A Peierls distortion of the Hubbard model on a chain with four-rings and five sites per cell at n = 1

Spin-½ electrons move on an infinite one-dimensional lattice with sites A, B, C, D and E in each cell. Each cell's bonds, with the far end's cell offset in brackets, are of three types:
  α: A–B, A–D
  β: B–C, B–E, C–D, D–E
  γ: E–C(1)
Coordination numbers are 2 for A, and 3 for B, C, D and E.

  H = −Σ_bonds t T_ij + Σ_sites (U/2) q_i²,

with T_ij = Σ_σ (c†_iσ c_jσ + h.c.) and q_i = n_i − 1. Here t = 1 and U = 3. There is n = 1 electron per site, and e is the ground-state energy per site. A static distortion multiplies t by 1 + u on B–C and D–E, and by 1 − u on B–E and C–D, at an elastic cost Ku² per site, with |u| ≤ 1. For which K does the minimum of Φ = e(u) + Ku² provably lie at u ≠ 0, and where?

Bounds on e, Φ and |u| are rounded outwards (lower ones down, upper ones up), and the limits on K down. Gaps come from the printed numbers.

Lower bounds come from Anderson's argument. In a symmetry-averaged state equivalent terms have equal means, so one cell of H has the same mean as any cluster operator h with the same total coefficient for each type of term. That mean is at least the lowest level of h over all particle numbers, or the sum of these if several clusters share h. The equivalent sites are B ~ D and C ~ E. At u ≠ 0 only the symmetries that keep the distortion count, so some types split. The coefficients are optimized on the sites A0 B0 C0 D0 (I) and D0 E0 B1 C1 (II), and then on A0 B0 C0 D0 E0 B1 C1, there with T_ij and S_i·S_j allowed on further pairs (S_i the spin at i), in 2 s a point. Sites are named by position, so B1 is site B of cell 1. Upper bounds are from matrix-product states of bond dimension up to 56. The gap between the two is given relative to the energy 0.7466 that the undistorted trial state gains over uncorrelated sites, filled at random so as to minimize just the on-site terms. These have energy 0.

At u = 0, with sites numbered from 1 as listed, the coefficients on four sites round to
  h on I = −2(T_12 + T_14)/2 − 3.07(T_23 + T_34)/2 + 1.5 q_1² + 2.46(q_2² + q_4²)/2 + 0.99 q_3².
  h on II = −0.93(T_12 + T_34)/2 − T_24 + 0.54(q_1² + q_3²)/2 + 2.01(q_2² + q_4²)/2.
With 0, 1, 2, … electrons the lowest levels are about 4.95, 1.16, −2.17, −3.07, −3.787, −3.07, −2.17, 1.16, 4.95 on I; 2.55, 0.43, −1.05, −1.44, −1.695, −1.44, −1.05, 0.43, 2.55 on II. The proved minima give e ≥ [−3.7868 − 1.6952]/5 = −1.0964.

At u = 0.5, the coefficients on four sites round to
  h on I = −1.28 T_12 − 0.72 T_14 − 1.9 T_23 − T_34 + 1.5 q_1² + 2.63 q_2² − 0.31 q_4² + 0.89 q_3².
  h on II = −1.1(T_12 + T_34)/2 − T_24 + 0.68(q_1² + q_3²)/2 + 2.11(q_2² + q_4²)/2.
The levels are about 4.71, 0.31, −2.84, −3.700, −3.700, −3.700, −2.84, 0.31, 4.71 on I; 2.79, 0.57, −1.01, −1.51, −1.839, −1.51, −1.01, 0.57, 2.79 on II. The proved minima give e ≥ [−3.6997 − 1.8393]/5 = −1.1078.

The table's other lower bounds, including all those on 7 sites, come from separate certificates that are not shown. Unless stated otherwise, what follows uses the better lower bound in each row.
u | lower bound, 4 sites | lower bound, 7 sites | upper bound | gap
0 | −1.0964 | −0.7924 | −0.7466 | 6.1%
0.1 | −1.0989 | −0.7946 | – | –
0.2 | −1.0966 | −0.8082 | −0.7762 | 4.3%
0.3 | −1.0971 | −0.8378 | −0.8153 | 3.0%
0.4 | −1.1005 | −0.8868 | −0.8676 | 2.6%
0.5 | −1.1078 | −0.9466 | −0.9280 | 2.5%
0.6 | −1.1313 | −1.0115 | −0.9930 | 2.5%
0.8 | −1.2303 | −1.1501 | −1.1310 | 2.6%
1 | −1.3940 | −1.2953 | – | –

The lattice distorts if some trial state has Φ below the lower bound at u = 0:
  u = 0.2: −0.7762 is too high
  u = 0.3: (−0.7924 + 0.8153)/0.3² proves it for K < 0.254
  u = 0.4: (−0.7924 + 0.8676)/0.4² proves it for K < 0.470
  u = 0.5: (−0.7924 + 0.9280)/0.5² proves it for K < 0.542
  u = 0.6: (−0.7924 + 0.9930)/0.6² proves it for K < 0.557
  u = 0.8: (−0.7924 + 1.1310)/0.8² proves it for K < 0.529
So u ≠ 0 for every K < 0.557. The bound from four sites would reach K < 0.054. If the trial energy at u = 0 were exact, the limit would be 0.763.

A symmetry reverses u, and e is concave in u since H is linear in it. So between grid points e lies above the chords of the lower bounds. At K = 0.45 the best trial state has Φ ≤ −1.1310 + 0.45 × 0.8² ≤ −0.8430.
range of u | slope of the chord | Φ is at least | verdict
0 to 0.1 | −0.022 | −0.7927 | excluded
0.1 to 0.2 | −0.136 | −0.7913 | excluded
0.2 to 0.3 | −0.296 | −0.7973 | excluded
0.3 to 0.4 | −0.49 | −0.8148 | excluded
0.4 to 0.5 | −0.598 | −0.8341 | excluded
0.5 to 0.6 | −0.649 | −0.8495 | possible
0.6 to 0.8 | −0.693 | −0.8626 | possible
0.8 to 1 | −0.726 | −0.8622 | possible
Solving for the crossings, and rounding outwards, leaves 0.55 ≤ |u| ≤ 1.

At K = 0.31, u = 0.8 gives Φ ≤ −0.9326, which leaves 0.71 ≤ |u| ≤ 1. At K = 0.9, u = 0 gives Φ ≤ −0.7466, which leaves |u| ≤ 0.39. At K = 3, u = 0 gives Φ ≤ −0.7466, which leaves |u| ≤ 0.14.